Extinction rate of a population with dormancy

Each site of an infinite chain is empty (0) or holds a particle (active, A, or dormant, D). Strings of adjacent sites change as follows:
A → 0 at rate 1
A → D at rate 1
D → A at rate 0.25
A0 → AA and 0A → AA at rate 0.5 each
D → 0 at rate 1
AD → AA and DA → AA at rate 1 each
Bound the gap α above the empty state: the supremum of the rates at which the mean particle number decays exponentially from every finite start.

Bounds are rounded outwards (lower ones down, upper ones up). Percentages come from the printed bounds.

Let [w] count the occurrences of a pattern w, with * for any site, and let a prime denote the expected rate of change. Empty sites can be eliminated, as in [A0] = [A] − [AA] − [AD]. Then
[A]′ = −[A] + 0.25[D] − [AA] + 0.5[AD] + 0.5[DA]
[D]′ = [A] − 1.25[D] − [AD] − [DA]
[AA]′ = [A] − 5[AA] + 0.75[AD] + 0.75[DA] + [A*A] − [AAA] + [ADA]
[AD]′ = [AA] − 4.25[AD] + 0.25[DD] + 0.5[A*D] − 0.5[AAD] − [ADA] + 0.5[ADD]
[DA]′ = [AA] − 4.25[DA] + 0.25[DD] − [ADA] + 0.5[D*A] − 0.5[DAA] + 0.5[DDA]

Lower bounds. These equations need not close. It is enough to find a combination F, at least a multiple of the particle number, with F′ ≤ −γF in every finite configuration; then α ≥ γ.
- F = 15[A] + 7[D] has F′ = −8[A] − 5[D] − 15[AA] + 0.5[AD] + 0.5[DA]. On the configurations A, D, AA, AD, DA, DD, −F′/F is 0.53, 0.71, 1.03, 0.57, 0.57, 0.71. In general −F′ − 0.53F = 0.34[D] + 0.05[0A] + 0.5[0D] + 15.05[AA] + 0.45[D0] + 0.95[DD] ≥ 0, so α ≥ 0.53.
- F = 20[A] + 10[D] − 5[AA] − [AD] − [DA] = 15[A] + 10[D] + [0A] + 4[A0] + 3[AD] has F′ = −15[A] − 7.5[D] + 3[AA] + 0.5[AD] + 0.5[DA] − 0.5[DD] − 5[A*A] − 0.5[A*D] + 5[AAA] + 0.5[AAD] − 3[ADA] − 0.5[ADD] − 0.5[D*A] + 0.5[DAA] − 0.5[DDA]. On the configurations A, D, AA, AD, DA, DD, −F′/F is 0.75, 0.75, 0.77, 0.76, 0.76, 0.78. In general −F′ − 0.75F = 0.75[AA] + 0.25[AD] + 0.25[DA] + 0.5[DD] + 5[A0A] + 0.5[A0D] + 8[ADA] + [ADD] + 0.5[D0A] + [DDA] ≥ 0, so α ≥ 0.75.

Upper bounds. Ending the process once its particles span more than 2 sites only speeds the decay. The shapes A, D, AA, AD, DA, DD then have the generator G = [[−3,1,1,0,0,0], [0.25,−1.25,0,0,0,0], [2,0,−5,1,1,0], [1,1,1.25,−4.75,0,1], [1,1,1.25,0,−4.75,1], [0,2,0,0.25,0.25,−2.5]]. The vector f = (30, 27, 34, 39, 39, 48) has −Gf = (29, 26.25, 32, 37.75, 37.75, 46.5) ≤ 0.973f, so α ≤ 0.973. Widths 1, 2, 3, 5, 7 with f optimized give 1.12, 0.970, 0.861, 0.781, 0.7667 (the last in 2 s).

An F with F′ ≥ −γF likewise gives α ≤ γ. Linear programs over the patterns up to each length, verified in integers, give:
length | α ≥ | α ≤ | seconds
1 | 0.538 | 1.00 | 0.2
2 | 0.7581 | 0.847 | 0.2
3 | 0.7636 | 0.793 | 0.3
4 | 0.7642 | 0.7742 | 0.8
5 | 0.7642 | 0.7678 | 11

So 0.7642 ≤ α ≤ 0.7667, a width of 0.33% of the upper bound. Counts of single sites reach 70% of the upper bound.